Dicke model of 5 + 1 qubits with a direct dipole coupling

Qubits with Pauli matrices X, Y, Z form groups of N = 5 and 1, and Σₛ sums over group s. They couple to an untruncated mode through q = a + a† and yₛ = ΣₛXᵢ/√Nₛ. In units of a's quantum,
H = a†a + 0.75Σ₁Zᵢ + 2Σ₂Zᵢ + 0.5qy₁ + 0.25qy₂ + 0.1y₁².
Enclose the ground energy E over all spin sectors, and ⟨q²⟩.

Bounds are rounded outwards (lower ones down, upper ones up), and product states' energies are rounded up. Gaps come from the printed numbers.

With |A|² = A†A, a†a = |a − a†|²/4 + q²/4 − 1/2, so the commuting coordinates x = (q, y₁, y₂) have the potential xᵀKx/4, with K = [1, 1, 0.5; 1, 0.4, 0; 0.5, 0, 0]. The qubits' splittings are Δ = 1.5, 4. If each group were an oscillator (Holstein–Primakoff), the squared frequencies would be the eigenvalues of diag(1, 1.5, 4)(K + diag(0, 1.5, 4)), so z³ − 19.85z² + 61.95z − 18.75 = 0 and z ≈ 0.339, 3.44, 16.1. The unrounded roots estimate E as (Σ√z − 6.5)/2 − 5.75 ≈ −5.7768. A product state with ⟨X⟩ = 0, 0, and each mode in its best Gaussian state, gives E ≤ −5.6500. Ritz's method on 372 permutation-symmetric states about it gives E ≤ −5.7759, a gain of C ≈ 0.126.

From below, subtract |A|²/4 for one operator A on each mode and each qubit, as if the ground state were a Gaussian in x.
For a: A = (a − a†) + 0.843q + 0.419y₁ + 0.105y₂. Its commutator leaves (0.843 − 1)/2 = −0.0785.
For a qubit of group 1: A = −icY + 1.221(X − y₁/√5) + (0.496q + 1.309y₁ − 0.009y₂)/√5. Its own X has the weight 1.221 + (1.309 − 1.221)/5 = 1.2386, so c = 1.5/1.2386 ≈ 1.21104 makes the commutator supply 0.75Z. In the sum over the group, Σ(X − y/√N)² = N − y² and its cross terms cancel, so the group costs 5(c² + 1.221²)/4 ≤ 3.6969.
For the single qubit: A = −icY + 0.207q − 0.016y₁ + 2.009y₂, with c = 4/2.009. Adding 2.012²(y₂² − 1)/4 = 0 makes its cost (c² + 2.012²)/4 ≤ 2.0031.
Let W's rows be the linear forms in x that end each A. What is left of K is
K + diag(0, 1.221², 2.012²) − WᵀW = [0.000486, 0.000831, 0.000086; 0.000831, 0.001543, −0.00007; 0.000086, −0.00007, 0.000957].
That is positive semidefinite, with the nonzero pivots 4.9e-4, 1.2e-4, 5.6e-4, so E ≥ −0.0785 − 3.6969 − 2.0031 = −5.7785.

With more digits, and with parts of W left out:
restriction | lower bound | gap/C | time
no x in the mode's A (adiabatic) | −6.155 | 3.0 | 20 ms
W diagonal | −6.682 | 7.2 | 20 ms
no q in the qubits' A | −5.991 | 1.7 | 20 ms
no y in the mode's A | −5.839 | 0.50 | 20 ms
no restriction | −5.7779 | 0.016 | 20 ms
The oscillator estimate lies inside the enclosure.

Re-optimized squares give H + 0.05q² ≥ −5.7106 and H − 0.01q² ≥ −5.7931. Subtracting E ≤ −5.7759 and dividing shows 1.306 ≤ ⟨q²⟩ ≤ 1.72 in the ground state, where a's vacuum has 1.

With one thing changed, and C taken afresh in each row:
change | product state's ⟨X⟩ | its energy | oscillator estimate | E | gap/C
mode–qubit couplings × 0.25 | 0, 0 | −5.650000 | −5.661917 | [−5.661123, −5.661109] | 0.0013
× 0.5 | 0, 0 | −5.650000 | −5.680845 | [−5.680548, −5.680474] | 0.0024
× 0.75 | 0, 0 | −5.65000 | −5.71601 | [−5.71650, −5.71612] | 0.0057
× 1.5 | 0.745, 0.472 | −5.977 | unstable | [−6.286, −6.160] | 0.69
× 2 | 0.941, 0.78 | −8.287 | unstable | [−8.525, −8.326] | 5.1
each N × 4 | 0, 0 | −22.90000 | −23.02684 | [−23.02710, −23.02660] | 0.0039
each N × 20 | 0, 0 | −114.90000 | −115.02684 | [−115.02690, −115.02679] | 8.7e-4